Choosing moments to bound the energy of an 11-site piece of the triangular lattice in the Hubbard model

The sites, with one orbital each, lie on a triangular grid:

   1   2   3
 4   5   6   7   8
   9  10      11

The 19 nearest-neighbour bonds are 1–2–3, 4–5–6–7–8, 9–10, 1–4, 1–5, 2–5, 2–6, 3–6, 3–7, 4–9, 5–9, 5–10, 6–10, 7–11 and 8–11. The Hamiltonian is H = −t Σ hᵢⱼ + U Σ nᵢ↑nᵢ↓, where hᵢⱼ = Σσ (c†ᵢσ cⱼσ + h.c.) hops along a bond. Here t = −1 and U = 6, so energies are in units of |t|.

E₀ is the lowest energy of this finite lattice model with six electrons. Which of 10 families of constraints raise a lower bound on it most?

Bounds are rounded outwards (lower ones down, upper ones up), and in the table of candidates, shares between 1.5% and 2% are rounded down. Unless stated otherwise, gaps and percentages come from the printed numbers.

The one-electron levels are −2.192, −1.849, −1.545, −1.247, −1, −0.794, −0.121, 1, 1.400, 2.439 and 3.909, so six free electrons close a shell below a gap of 0.298, at a total of −11.17. With the interaction, the best determinant found, with Sᶻ = 3, gives E₀ ≤ −8.627, and a Lanczos vector of spin 1 over 27,225 determinants gives E₀ ≤ −8.919. Their difference, 0.292, serves as the correlation energy.

A ground state makes the matrix ⟨A†B⟩ positive semidefinite for A, B in any list of operators, and has ⟨A†(Σnᵢ − 6)⟩ = 0, so the least ⟨H⟩ under these conditions is a lower bound. The first list has 1, cᵢσ, nᵢ, nᵢ↑nᵢ↓, cᵢ↑cᵢ↓, the spins Sᵢ and their adjoints. Averaging over spin rotations and the symmetry (8↔11) leaves 341 unknown moments, and the bound is −11.172. No state has the optimal moments found. They make site 5 empty, single and double with probabilities p₀ = 0.000, p₁ = 1.000 and p₂ = 0.000, for which Cauchy–Schwarz limits √(⟨h₁₅⟩² + ⟨h₂₅⟩² + ⟨h₄₅⟩² + ⟨h₅₆⟩² + ⟨h₅₉⟩² + ⟨h₅,₁₀⟩²) to √(8p₁)(√p₀ + √p₂) = 0.00, yet they have √(0.127² + 0.872² + 0.852² + 1.145² + 0.426² + 0.277²) = 1.75.

At site 1 the equations of motion are
  [c₁↑, H] = c₂↑ + c₄↑ + c₅↑ + 6n₁↓c₁↑,
  [n₁↓c₁↑, H] = 6n₁↓c₁↑ + (n₁↓c₂↑ − S⁻₁c₂↓ + c†₂↓c₁↑c₁↓) + (n₁↓c₄↑ − S⁻₁c₄↓ + c†₄↓c₁↑c₁↓) + (n₁↓c₅↑ − S⁻₁c₅↓ + c†₅↓c₁↑c₁↓).
They suggest some of these 10 candidates, each taken together with adjoints, spin-rotated images and i ↔ j:
- Hubbard operators: nᵢ↓cᵢ↑ on the 11 sites
- spin-flip hops: c†ᵢ↑cⱼ↓ on the 19 bonds
- triplet pairs: cᵢ↑cⱼ↑ on the 19 bonds
- spin-dressed electrons: Sᶻᵢcⱼ↑ + S⁻ᵢcⱼ↓ on the 19 bonds
- pair-dressed holes: c†ⱼ↓cᵢ↑cᵢ↓ on the 19 bonds
- electron triples: cᵢ↑cᵢ↓cⱼ↑ on the 19 bonds
- exchange operators: Sᵢ·Sⱼ on the 19 bonds
- distant spin dressings: Sᶻᵢcₖ↑ + S⁻ᵢcₖ↓ on the 19 pairs i, k two bonds apart
- two-site density matrices: ρ ⪰ 0 on the 19 bonds
- three-site density matrices: ρ ⪰ 0 on the 36 connected triples

Each round tries every candidate left. The table gives the share of the remaining gap that it closes, and the best is kept. A row ends when its family is kept, and too large means over 3500 moments. Nothing tried in round 4 reaches 2%, so we stop there. Figures for sets whose bounds aren't printed use unrounded values.

candidate | round 1 | round 2 | round 3 | round 4
Hubbard operators | 48%
spin-flip hops | <0.1% | 0% | 0.4% | too large
triplet pairs | 0% | 0% | 0% | too large
spin-dressed electrons | 0% | 50%
pair-dressed holes | 23% | 4% | 7% | too large
electron triples | 0% | 0% | 0.2% | too large
exchange operators | 0% | 0% | 0.1% | too large
distant spin dressings | 0% | 22% | 35%
two-site density matrices | 16% | 3% | 1.5% | 0.3%
three-site density matrices | 44% | 18% | 18% | too large

round | added | moments | largest block | seconds for the kept set | E₀ ≥ | gap/correlation energy
1 | Hubbard operators | 478 | 20 | 0.1 | −10.097 | 403%
2 | spin-dressed electrons | 1526 | 55 | 1.9 | −9.504 | 200%
3 | distant spin dressings | 3365 | 89 | 18 | −9.301 | 131%

The spin-dressed electrons work together with the Hubbard operators: they raise the bound by under 0.001 in round 1, but by 0.593 in round 2. Once the Hubbard operators are in, the gain from three-site density matrices falls from 0.981 to 0.211. Leaving one family out of the final set multiplies its gap by 5.9 (Hubbard operators), 2.4 (spin-dressed electrons) and 1.53 (distant spin dressings).

Here are some uncertified moments of the optima found, beside the symmetry-averaged trial state's. Spin correlations are left out where the energy needn't fix them yet.

moment | round 1 | round 2 | round 3 | trial state
⟨n₁⟩ | 0.609 | 0.502 | 0.481 | 0.413
⟨n₂⟩ | 0.499 | 0.513 | 0.524 | 0.539
⟨n₃⟩ | 0.528 | 0.500 | 0.513 | 0.580
⟨n₄⟩ | 0.537 | 0.492 | 0.491 | 0.494
⟨n₅⟩ | 0.794 | 0.666 | 0.676 | 0.697
⟨n₁↑n₁↓⟩ | 0.003 | 0.003 | 0.003 | 0.005
⟨n₂↑n₂↓⟩ | 0.001 | 0.007 | 0.008 | 0.014
⟨n₃↑n₃↓⟩ | 0.001 | 0.003 | 0.004 | 0.009
⟨n₄↑n₄↓⟩ | 0.001 | 0.003 | 0.004 | 0.009
⟨n₅↑n₅↓⟩ | 0.003 | 0.004 | 0.005 | 0.014
⟨h₁₂⟩ | −0.580 | −0.581 | −0.583 | −0.559
⟨h₁₄⟩ | −0.755 | −0.660 | −0.636 | −0.660
⟨h₁₅⟩ | −0.548 | −0.376 | −0.333 | −0.153
⟨h₂₃⟩ | −0.808 | −0.665 | −0.701 | −0.694
⟨h₂₅⟩ | −0.487 | −0.445 | −0.458 | −0.597
⟨S₁·S₂⟩ | – | −0.002 | −0.009 | −0.019
⟨S₁·S₄⟩ | – | −0.008 | −0.013 | −0.048
⟨S₁·S₅⟩ | – | 0.038 | 0.027 | −0.009
⟨S₂·S₃⟩ | – | −0.023 | −0.046 | −0.055

The mean occupations per one-electron orbital, each rounded on its own, are:

level | round 1 | round 2 | round 3 | trial state
−2.192 | 1.690 | 1.707 | 1.624 | 1.627
−1.849 | 1.402 | 1.248 | 1.261 | 1.459
−1.545 | 1.367 | 1.149 | 1.164 | 1.084
−1.247 | 1.085 | 0.674 | 0.675 | 0.382
−1.000 | 0.450 | 1.008 | 1.005 | 1.000
−0.794 | 0.003 | 0.162 | 0.161 | 0.214
−0.121 | 0.001 | 0.025 | 0.064 | 0.144
1.000 | 0.001 | 0.007 | 0.017 | 0.029
1.400 | 0.001 | 0.008 | 0.015 | 0.033
2.439 | 0.001 | 0.006 | 0.009 | 0.016
3.909 | 0.0002 | 0.007 | 0.005 | 0.013

With the multipliers checked in interval arithmetic, the families kept give −9.301 ≤ E₀ ≤ −8.919. For other values of U, here is the bracket with the first list and Hubbard operators, and the share of it that one more family closes. Families that would need 1800 moments or more in the original model are left out.

U | −8 | −2 | 1 | 2 | 4 | 8 | 16
E₀ ≤ | −27.666 | −13.874 | −10.273 | −9.609 | −9.152 | −8.816 | −8.662
E₀ ≥ | −28.791 | −14.457 | −10.536 | −10.298 | −10.148 | −10.067 | −10.014
spin-flip hops | 0.1% | 0.3% | 0% | 0% | 0% | 0% | 0%
triplet pairs | 0% | 0% | 0% | 0% | 0% | 0% | 0%
spin-dressed electrons | 16% | 30% | 64% | 56% | 53% | 50% | 50%
pair-dressed holes | 20% | 12% | 16% | 8% | 5% | 3% | 1%
electron triples | 0% | 0% | 0% | 0% | 0% | 0% | 0%
exchange operators | 0% | 0% | 0% | 0% | 0% | 0% | 0%
distant spin dressings | 2% | 8% | 32% | 23% | 24% | 21% | 19%
two-site density matrices | 4% | 2% | 2% | 2% | 3% | 2% | 2%